The octupole polarizability of a confined Coulomb centre, in two dimensions

One particle moves in the 2D continuum with H = −½∇² + V and V = 3/(1 − r)² − (3/2)/(r(1 − r)) for r < 1, with a hard wall at r = 1. The positive function ψ = (1 − r)³ solves Hψ = Eψ with E = 0, and so is the ground state. For W = r³ cos 3φ, bound α = 2⟨Wψ|(H − E)⁻¹|Wψ⟩/⟨ψ|ψ⟩ from both sides, using only averages in ψ. Bounds are rounded outwards. Widths are taken from the printed bounds; other table entries, intermediate steps and diagnostics use unrounded values.

As an exception, percentages come from the printed numbers.

The density ψ² has ⟨r⁴⟩ = 1/99, ⟨r⁵⟩ = 2/429, ⟨r⁶⟩ = 1/429, ⟨r⁷⟩ = 8/6435 and ⟨r⁸⟩ = 1/1430. With u = rψ′/ψ, ⟨u²r⁴⟩ = 7/55, ⟨u²r⁵⟩ = 56/715 and ⟨u²r⁶⟩ = 36/715, and by parts ⟨2urᵏ⟩ = −(k + 2)⟨rᵏ⟩. The angular factor Y = cos 3φ has mean square 1/2, and −r²∇²Y = 9Y.

For a trial response Fψ, the energy above E is ½⟨|∇F|²⟩, so Hylleraas's principle reads α ≥ ⟨4FW − |∇F|²⟩. With F = f(r)Y this is (1/2)⟨4fr³ − f′² − 9f²/r²⟩. The best multiple of r³ gives Kirkwood's α ≥ (1/2)×(2/429)²/(2/11) = 1/16731 ≈ 5.976×10⁻⁵. Adding r⁴ gives the matrix [2/11, 14/143; 14/143, 25/429] and source v = (2/429, 16/6435), so f = 13r³/465 − 2r⁴/465 and α ≥ (1/2)×(358/2992275) = 179/2992275 ≈ 5.9820×10⁻⁵.

From above, take any flow J that carries the induced charge, −∇·(ψ²J) = 2ψ²W. Then ⟨4FW − |∇F|²⟩ = ⟨|J|² − |J − ∇F|²⟩, so α ≤ ⟨|J|²⟩ (Thomson's principle), with no need for a gap. For J = aY r̂ + br∇Y, any a(r) fixes 9b = 2r⁴ + ra′ + (1 + 2u)a, and α ≤ (1/2)⟨a² + 9b²⟩. A purely angular flow gives α ≤ (2/9)⟨r⁸⟩ = 1/6435 ≈ 0.0001555. For a = cr², the bound is (1/18)[2/715 − 2×(10/429)c + Bc²], with B = 4×(7/55) − 18×(1/99) = 18/55. At c = 25/351 it is α ≤ 428/6776055 ≈ 6.317×10⁻⁵. Two terms have B = [18/55, 392/2145; 392/2145, 79/715] and the source 5v, so a = 419r²/3813 − 88r³/1271 and α ≤ 4484/73609965 ≈ 6.0916×10⁻⁵.

With n terms on each side (powers 3, 4, 5, 6, … in f, and one lower in a):
n | ms | α ≥ | α ≤ | width/α
1 | 0.4 | 0.0000597 | 0.0000632 | 5.8%
2 | 1 | 0.0000598 | 0.0000610 | 2.0%
3 | 2 | 551/9176310 | 551/9176310 | 0

The bounds meet, so J = ∇F and α is exact. Kirkwood's value, 1/16731, is 0.46% too low. Read backwards with the last row, Unsöld's α ≤ 2⟨W²⟩/Δ limits the gap Δ from E to this channel's spectrum to at most 38.83.